Sturmian bounds for Li₃H₃¹¹⁺ as a triangle with spokes

Nuclei 1–3 (charge 3) are at height z = 0, 0.72 from the z axis, at azimuths 0°, 120° and 240°; nuclei 4–6 (charge 1) are at height z = 0, 1.68 from the z axis, at azimuths 0°, 120° and 240°. They are held fixed. An electron in ℝ³, at distances r₁, …, r₆ from them, has H = −½Δ − 3/r₁ − 3/r₂ − 3/r₃ − 1/r₄ − 1/r₅ − 1/r₆ in atomic units. We enclose its ground energy E.

Bounds are rounded outwards (lower ones down, upper ones up), and the ratios Mv/v up for E's lower bound and down for its upper one. Gaps and percentages of −E come from the printed bounds.

The point group D₃h makes the sites within {1–3} and {4–6} equivalent. The table gives the distances Rᵢⱼ, the potential of the other charges Zⱼ, and ⟨H⟩ (rounded up) in each nucleus's own 1s orbital. Distances, overlaps and matrices are shown rounded, but used unrounded.
site | to 1 | to 2 | to 3 | to 4 | to 5 | to 6 | Σ Zⱼ/Rᵢⱼ | 1s energy
1 | 0 | 1.25 | 1.25 | 0.96 | 2.13 | 2.13 | 6.79 | −11.2
4 | 0.96 | 2.13 | 2.13 | 0 | 2.91 | 2.91 | 6.63 | −6.09
Site 1 gives E ≤ −11.2, and merging all 12 units of charge gives E ≥ −72.

In the inner product of −½Δ + k²/2, k/rᵢ = Σₙ Pᵢₙ/n, where Pᵢₙ projects on the n² Sturmians of shell n about site i (hydrogen orbitals, all with exponent k). So H ≥ −k²/2 exactly when K = Σ ZᵢPᵢₙ/n is at most k (Birman–Schwinger). Past shell N, replacing 1/n by 1/(N+1) raises K and gives a lower bound on E, while replacing it by 0 gives an upper bound. As Σₙ Pᵢₙ = 1, either leaves a finite matrix.

For N = 1, K ≤ 6 + ½Σ ZᵢPᵢ₁, and that sum's nonzero eigenvalues are those of Mᵢⱼ = S(Rᵢⱼ)Zⱼ, with the overlap S(R) = (1+kR)e^(−kR). For a positive v, the top one lies between the least and greatest (Mv)ᵢ/vᵢ (Collatz–Wielandt). At k = 7.6, S(0.96) = 0.0056, S(1.25) = 0.00080 and the rest are under 0.0005. With v = 1 the greatest ratio is 3.011. So K ≤ 6 + 3.011/2 ≤ 7.6, and E ≥ −28.88.
For the upper bound, K ≥ Σ ZᵢPᵢ₁. At k = 3.4, S(0.96) = 0.163, S(1.25) = 0.075, S(2.13) = 0.0058 and S(2.91) = 0.00055. With v = 1 on {1–3} alone the least ratio is 3.452. So K reaches 3.452 ≥ 3.4, and E ≤ −5.78.

For N = 2, K ≤ 4 + Σ Zᵢ(2Pᵢ₁/3 + Pᵢ₂/6). The ground state is positive, hence symmetric, which leaves 6 functions: the 1s, the 2s and the 2p that points away from the centroid, each summed over equivalent sites and divided by the root of their number. With w = kR, overlaps along a bond are e^(−w) times −2w²/3 (1s, 2s), 1+w−2w²/3+w³/3 (2s, 2s), 2w(1+w)/3 (1s, facing 2p), w(1+w−w²)/3 (2s, facing 2p), 1+w−w³/3 (parallel 2pσ) and 1+w+w²/3 (2pπ). At k = 6.1, let G be the Gram matrix, and d be 6.1 − 4 divided by 2Zᵢ/3 or Zᵢ/6. Then G ≤ diag(d) proves K ≤ k.
G | 1s on 1–3 | 2s on 1–3 | 2p on 1–3 | 1s on 4–6 | 2s on 4–6 | 2p on 4–6 | d
1s on 1–3 | 1.009 | −0.038 | −0.038 | 0.020 | −0.066 | −0.077 | 1.05
2s on 1–3 | −0.038 | 1.116 | 0.108 | −0.066 | 0.149 | 0.156 | 4.2
2p on 1–3 | −0.038 | 0.108 | 1.110 | 0.076 | −0.151 | −0.170 | 4.2
1s on 4–6 | 0.020 | −0.066 | 0.076 | 1.000 | −8×10⁻⁶ | −8×10⁻⁶ | 3.15
2s on 4–6 | −0.066 | 0.149 | −0.151 | −8×10⁻⁶ | 1.000 | 6×10⁻⁵ | 12.6
2p on 4–6 | −0.077 | 0.156 | −0.170 | −8×10⁻⁶ | 6×10⁻⁵ | 1.000 | 12.6
diag(d) − G has the positive pivots 0.0414, 3.05, 3.05, 2.14, 11.5 and 11.4, so E ≥ −18.605.

More shells, with k tuned, give these bounds in interval arithmetic. Only functions invariant under D₃h are needed, as the ground state is positive.
N | functions | tail 12/(N+1) | lower | upper | gap/(−E) | time
1 | 2 | 6 | −28.2 | −5.9 | 183% | 10 ms
2 | 6 | 4 | −18.2 | −7.5 | 88% | 10 ms
3 | 14 | 3 | −14.5 | −9.5 | 41% | 10 ms
4 | 26 | 12/5 | −13.2 | −10.7 | 21% | 10 ms
6 | 68 | 12/7 | −12.45 | −11.74 | 5.8% | 20 ms
8 | 140 | 4/3 | −12.31 | −12.02 | 2.4% | 40 ms
12 | 406 | 12/13 | −12.229 | −12.138 | 0.75% | 0.2 s
16 | 888 | 12/17 | −12.210 | −12.169 | 0.34% | 1.0 s
20 | 1650 | 4/7 | −12.203 | −12.180 | 0.19% | 5.3 s
From N = 12 to 20 the gap falls like N^−2.7. The upper bound passes site 1's −11.2 by N = 6. An uncertified Ritz calculation in 321 Gaussians gives −12.194.

A cut only misprices the weight beyond it. Here, uncertified, are the N = 20 trial state's weights ⟨Pᵢₙ⟩ in percent, the Gaussians' ⟨1/rᵢ⟩ = −∂E/∂Zᵢ, and the same derivative of the N = 2 lower bound.
site | n=1 | 2 | 3 | 4 | 5 | 6 | 7 | n>7 | ⟨1/rᵢ⟩ | at N=2
1 | 25.8 | 16.4 | 19.7 | 19.4 | 8.1 | 3.1 | 2.3 | 5.2 | 1.55 | 3.27
4 | 0.2 | 2.2 | 9.5 | 18.8 | 20.5 | 16.9 | 12.3 | 19.6 | 0.630 | 1.96
So ⟨−½Δ⟩ ≈ −12.19 + 9×1.55 + 3×0.630 ≈ 3.7. Cutting only some sites from 16 shells to 2 drops the lower bound from −12.21 to −14.92 for {1–3} (22% of −E) and −13.81 for {4–6} (13%).

Taking one nucleus away, with the others fixed, releases its repulsion less the rise in E:
removed | N | new E | repulsion lost | net energy released
1 | 12 | [−9.341, −9.250] | [20.371, 20.372] | [17.41, 17.54]
4 | 12 | [−11.625, −11.550] | [6.625, 6.626] | [5.972, 6.071]
Losing nucleus 1 provably releases most among these.